Is there a gap in a qutrit chain with the moves 02 ↔ 20 and 12 ↔ 21?

Each site of an infinite chain has the states |0⟩, |1⟩, |2⟩, and H = Σhᵢ, where hᵢ acts on 2 consecutive sites as P₁ + P₂ + (1/2)P₃, with orthogonal projectors on
P₁: |02⟩ − 2|20⟩
P₂: 3|12⟩ − |21⟩
P₃: the span of |01⟩, |10⟩, |22⟩
Bound Δ, the infimum of the positive spectrum over all finite defects and domain walls between zero-energy states.

All bounds are rounded outwards (lower ones down, upper ones up). The percentage width comes from the printed bounds, as does the percentage after “at least”, which is rounded down.

The moves conserve the counts N(1) and N(2). Up to period 3, the repeating patterns on which no term acts are 0 and 1.

Upper bounds. H maps a finite defect in such patterns only to other shapes and positions of it, and any positive level among these is at least Δ (z is the Bloch phase per step, tried at ±1). A search of hundreds of defects for low levels gave these examples:
- …000 111… cannot move. On it H = 1/2.
- …111 2 111… only hops, in steps of 1. On it 10H = 10 − 3z − 3z⁻¹. At z = 1 this is 2/5.
- …000 2 000… only hops, in steps of 1. On it 5H = 5 − 2z − 2z⁻¹. At z = 1 this is 1/5.
- …000 2 111… reaches more than 1000 shapes. Keeping 3, 10, 40, 200, 1000 of them, always adding the narrowest neighbour (widths up to 2, 6, 21, 101, 501), and minimizing ⟨H²⟩/⟨H⟩, which ignores zero modes, gives Δ ≤ 0.244, 0.10596, 0.10595, 0.10595, 0.10595.

On 3 sites, h₁+h₂ splits the strings on which it acts into connected classes:
001 (and 3 more with this spectrum): 1/2
002 020 200: [[1,−2,0], [−2,5,−2], [0,−2,4]]/5, eigenvalues 0, 3/5, 7/5
010 (and 2 more with this spectrum): 1
012 021 201: [[14,−3,0], [−3,3,−4], [0,−4,13]]/10, characteristic polynomial 200x³ − 600x² + 476x − 41, eigenvalues 0.0978, 1.35, 1.55
022 202 220: [[7,−4,0], [−4,10,−4], [0,−4,13]]/10, characteristic polynomial (x − 1)(100x² − 200x + 59), eigenvalues (10 − √41)/10, 1, (10 + √41)/10
102 120 210: [[7,−4,0], [−4,17,−3], [0,−3,6]]/10, characteristic polynomial 200x³ − 600x² + 476x − 111, eigenvalues 0.451, 0.646, 1.90
112 121 211: [[9,−3,0], [−3,10,−3], [0,−3,1]]/10, eigenvalues 0, 7/10, 13/10
122 212 221: [[14,−3,0], [−3,10,−3], [0,−3,6]]/10, characteristic polynomial (x − 1)(50x² − 100x + 33), eigenvalues (10 − √34)/10, 1, (10 + √34)/10

A short certificate, checked exactly, is M = 0.13{h₁,h₂} + 0.57{h₂,h₃} + 0.3{h₃,h₄} + 0.6{h₁,h₃} + 0.4{h₂,h₄} + {h₁,h₄} + ΣᵢΣ_P aᵢ(P) g(P) Pᵢ ≥ 0, where h = Σg(P) P:
projector | g | a₁, a₂, a₃, a₄ | g − Σa
P₁ | 1 | 0.1, 0.47, 0.3, 0.08 | 0.05
P₂ | 1 | 0.02, 0.2, 0.35, 0.38 | 0.05
P₃ | 1/2 | 0.01, 0.1, 0.31, 0.03 | 0.05
The anticommutators have total weight 1 at each distance up to 3, as in H², and farther terms commute and have products ≥ 0. So the translates of M add up to at most H² − 0.05H, and Δ ≥ 0.05.

Lower bounds. Let εₘ be the least nonzero level of m consecutive terms with open ends. Terms more than 1 apart commute, so their products are ≥ 0, and ‖h‖ ≤ 1. Squaring the block and adding its translates, as Knabe did, then gives Δ ≥ (mεₘ − 1)/(m − 1), which no length below makes positive. Gosset and Mozgunov's weights j(m + 1 − j) on the terms give (ε₇ − 1/12) at m = 7. More flexibly, a semidefinite program makes Σᵢⱼhᵢhⱼ/(m − |i − j|) − γΣhᵢ/m + Y⊗1 − 1⊗Y ≥ 0 on the block, where Y acts on the excited states of m − 1 terms, within each class of strings that they connect. Over all translates Y cancels and only distant products are missing, so H² ≥ γH and Δ ≥ γ.
m | largest matrix | εₘ ≥ | in the class of | Gosset–Mozgunov | unknowns in Y | γ | seconds
2 | 3 | 0.0977 | 012 | none | 5 | fails (≈ −0.11) | 0.02
3 | 6 | 0.0991 | 0112 | none | 37 | 0.0740 | 0.1
4 | 10 | 0.0992 | 01112 | none | 191 | 0.0981 | 0.3
5 | 20 | 0.0992 | 011112 | none | 951 | 0.1033 | 1
6 | 35 | 0.0992 | 0111112 | none | 4845 | 0.10544 | 16
7 | 70 | 0.0992 | 01111112 | 0.0158 | – | not run | 0.5

What mattered at m = 5. Each version of that inequality is limited by a worst block state (uncertified), whose products at distance 0, 1, … add up to about the best γ, in units of its energy. With Y = 0 it has 44, 56, <1, ≈0, ≈0% of its energy on successive terms, whereas Y forces equal shares.
version | % of its energy in the leading parts of h | products by distance | γ
Y = 0 | P₃: 68, P₁: 21, P₂: 11 | 0.659, −0.702, 0.007, 0.0003, ≈0 | none
no products beyond distance 1 | P₃: 58, P₁: 33, P₂: 9 | 0.7113, −0.6639 | 0.0473
full | P₃: 67, P₁: 24, P₂: 9 | 0.664, −0.585, 0.024, 0.001, 0.0001 | 0.1033

So 0.10544 ≤ Δ ≤ 0.10595, a width of 0.48% of the upper bound. The level ε₇ ≤ 0.0993, with 42, 57, 1, ≈0, ≈0, ≈0, ≈0% of its energy on successive terms, lies at least 5.8% below Δ: the ends put it inside the bulk gap.